Moment hierarchy for the mixed-field Ising antiferromagnet on a bond-depleted pyrochlore lattice, J = (1, 1, 1, 1), g = 2.5, h = 1

Spins 1/2 with Pauli matrices X, Y, Z sit on an infinite pyrochlore lattice with 1/6 of its bonds removed. Its 3D cell has eight sites (A1, A2, B1 to B4, C1, C2), and B1(0,−1,0) is B1 shifted by (0,−1,0) cells. Each cell's 20 bonds form four symmetry classes:
class 1, J₁ = 1: B1–B2, B3–B4 (making dimers)
class 2, J₂ = 1: A1–B1, A1–B2, A1–B3, A1–B4, A2–B1(0,−1,0), A2–B2(0,−1,0), A2–B3, A2–B4 (making one-dimensional strands)
class 3, J₃ = 1: B1–C1, B1–C2(0,1,1), B2–C1(1,0,0), B2–C2(1,1,1), B3–C1(0,0,−1), B3–C2, B4–C1(1,0,−1), B4–C2(1,0,0) (making one-dimensional strands)
class 4, J₄ = 1: A1–A2, A1–A2(0,1,0) (making chains)
H = Σ J ZᵢZⱼ − h Σ Xᵢ − g Σ Zᵢ counts each bond once, with g = 2.5 and h = 1. Bound the ground-state energy per site, e.

Bounds and proved ranges are rounded outwards (lower ends down, upper ends up). Gaps and percentages come from the printed numbers.

Let z₁, z₂, z₃, z₄ be the means of ⟨ZZ⟩ over each class, x(A), x(B), x(C) those of ⟨X⟩ over each letter's sites and m(A), m(B), m(C) those of ⟨Z⟩ over each letter's sites. Then e = 0.25 z₁ + z₂ + z₃ + 0.25 z₄ − 0.25 x(A) − 0.5 x(B) − 0.25 x(C) − 0.625 m(A) − 1.25 m(B) − 0.625 m(C). A site's X term anticommutes with its half of its bonds plus its Z term, of norm 5.5 at an A site, 5 at a B site and 4.5 at a C site. Their squares add, so e ≥ −(1/4)√(1² + 5.5²) − (1/2)√(1² + 5²) − (1/4)√(1² + 4.5²) ≥ −5.0995.

Any state bounds e from above. These repeat a unit along the given cell vectors, perhaps with commuting or disjoint gates on top, so that interval arithmetic can evaluate them on the infinite lattice.
optimized unit | repeated by | e ≤
16 unentangled spins | (1,0,1) (1,0,−1) (0,1,0) | −1.8874
16 spins with 40 commuting gates exp(−iθSᶻSᶻ), one a bond, in local axes | (1,0,1) (1,0,−1) (0,1,0) | −1.9172
one 16-site cluster | (1,0,1) (1,0,−1) (0,1,0) | −1.9048
one 16-site cluster joined by four 4-site gates | (1,0,1) (1,0,−1) (0,1,0) | −1.9209

The matrix ⟨P†Q⟩ over any list of operators is positive semidefinite in every state. A ground state averaged over symmetries keeps its energy, so entries can be equated under translations and 8 point operations, and many vanish or coincide by spin symmetries and time reversal. Optimizing over the remaining entries, or moments, is a semidefinite program, whose dual certificate is verified in interval arithmetic. Lists are centred on A1, B1 and C1, with 1 included, and reach is the sum of an operator's sites' distances from the centre, in bonds. For example, with A1, B1, A2, B2 as sites 0 to 3, the matrix's real part includes
P \ Q | Z₀ | Z₁ | Z₂ | Z₃ | iY₀
Z₀ | 1 | z₂ | z₄ | z₂ | x(A)
Z₁ | z₂ | 1 | ⟨Z₁Z₂⟩ | z₁ | 0
Z₂ | z₄ | ⟨Z₁Z₂⟩ | 1 | ⟨Z₁Z₂⟩ | 0
Z₃ | z₂ | z₁ | ⟨Z₁Z₂⟩ | 1 | 0
iY₀ | x(A) | 0 | 0 | 0 | 1

rung | operators added (how many at each centre) | moments | e ≥ | relative gap to −1.9209 | seconds
1 | X, Y, Z to reach 1 (21+18+15); H's own bond strings to reach 1 (6+5+4) | 104 | −2.0104 | 4.7% | <0.1
2 | X, Y, Z to reach 2 (63+57+57); H's own bond strings to reach 2 (12+8+4) | 555 | −1.9887 | 3.5% | 0.2
3 | other Pauli strings on bonds to reach 1 (48+40+32) | 1269 | −1.9501 | 1.5% | 0.7
4 | H's own bond strings to reach 5 (70+67+68); other Pauli strings on bonds to reach 2 (96+64+32) | 4075 | −1.9459 | 1.3% | 10

Starting from rung 3's −1.9501, each group of operators is either dropped or extended by one shell, and the extensions' gains were used to choose rung 4:
operators | e ≥ if dropped | next reach (how many) | moments | e ≥ if extended
X, Y, Z | −2.0786 | not run | – | –
H's own bond strings | −1.9521 | 3 (26+22+20) | 1764 | −1.9489
other Pauli strings on bonds | −1.9887 | 2 (96+64+32) | 1879 | −1.9479
Dropping X, Y, Z costs most, 0.1285 or 440% of that rung's gap. Of the extensions that were run, that of other Pauli strings on bonds gains most, 0.0022 or 7.5% of that rung's gap.

Rung 4 raises the −5.0995 found by hand to −1.9459, with a separate certificate that isn't printed. So −1.9459 ≤ e ≤ −1.9209, which is 0.0335 to 0.0585 below the unentangled state's −1.8874. Diagonalizing 16 sites with periods (1,0,0) (0,2,0) (0,0,1) gives an uncertified −1.9016, which the upper bound rules out for the infinite lattice. Minimizing and maximizing a mean under rung 3 and e ≤ −1.9209 bounds it too.
symmetry-averaged mean | rung 4, uncertified | best trial state | proved range
z₁ | −0.290 | −0.698 | −0.860 to 0.683
z₂ | −0.105 | 0.003 | −0.384 to 0.058
z₃ | −0.689 | −0.731 | not run
z₄ | −0.060 | 0.170 | not run
x(A) | 0.667 | 0.769 | not run
x(B) | 0.474 | 0.463 | not run
x(C) | 0.500 | 0.410 | not run
m(A) | 0.329 | 0.528 | not run
m(B) | 0.276 | 0.112 | not run
m(C) | −0.023 | 0.106 | −0.641 to 0.547
ZZ on A1–C1 (2 steps) | 0.138 | not run | −0.138 to 0.577
ZZ on A1–B1(0,−1,0) (2 steps) | 0.031 | not run | −0.351 to 0.506
ZZ on A1–B1(1,0,0) (3 steps) | −0.041 | not run | −0.462 to 0.314
ZZ on A1–C2(0,1,0) (3 steps) | 0.098 | not run | not run
ZZ on A1–A1(1,0,0) (4 steps) | 0.383 | not run | not run

At other values of h, rung 3 and a state with commuting gates, its repeating unit and angles chosen afresh for each row, give these bounds, beside some of the rung's uncertified means:
h | e ≥ | e ≤ | relative gap | x(A) | x(B) | x(C) | ZZ on A1–C1
0.25 | −1.7092 | −1.6432 | 4.0% | 0.14 | 0.09 | 0.13 | 0.20
0.5 | −1.7537 | −1.6951 | 3.5% | 0.32 | 0.21 | 0.26 | 0.18
0.75 | −1.8337 | −1.7774 | 3.2% | 0.51 | 0.34 | 0.39 | 0.16
1.25 | −2.0977 | −2.0590 | 1.9% | 0.76 | 0.61 | 0.59 | 0.13
1.5 | −2.2690 | −2.2231 | 2.1% | 0.81 | 0.71 | 0.67 | 0.15
2 | −2.6614 | −2.6185 | 1.6% | 0.87 | 0.84 | 0.78 | 0.15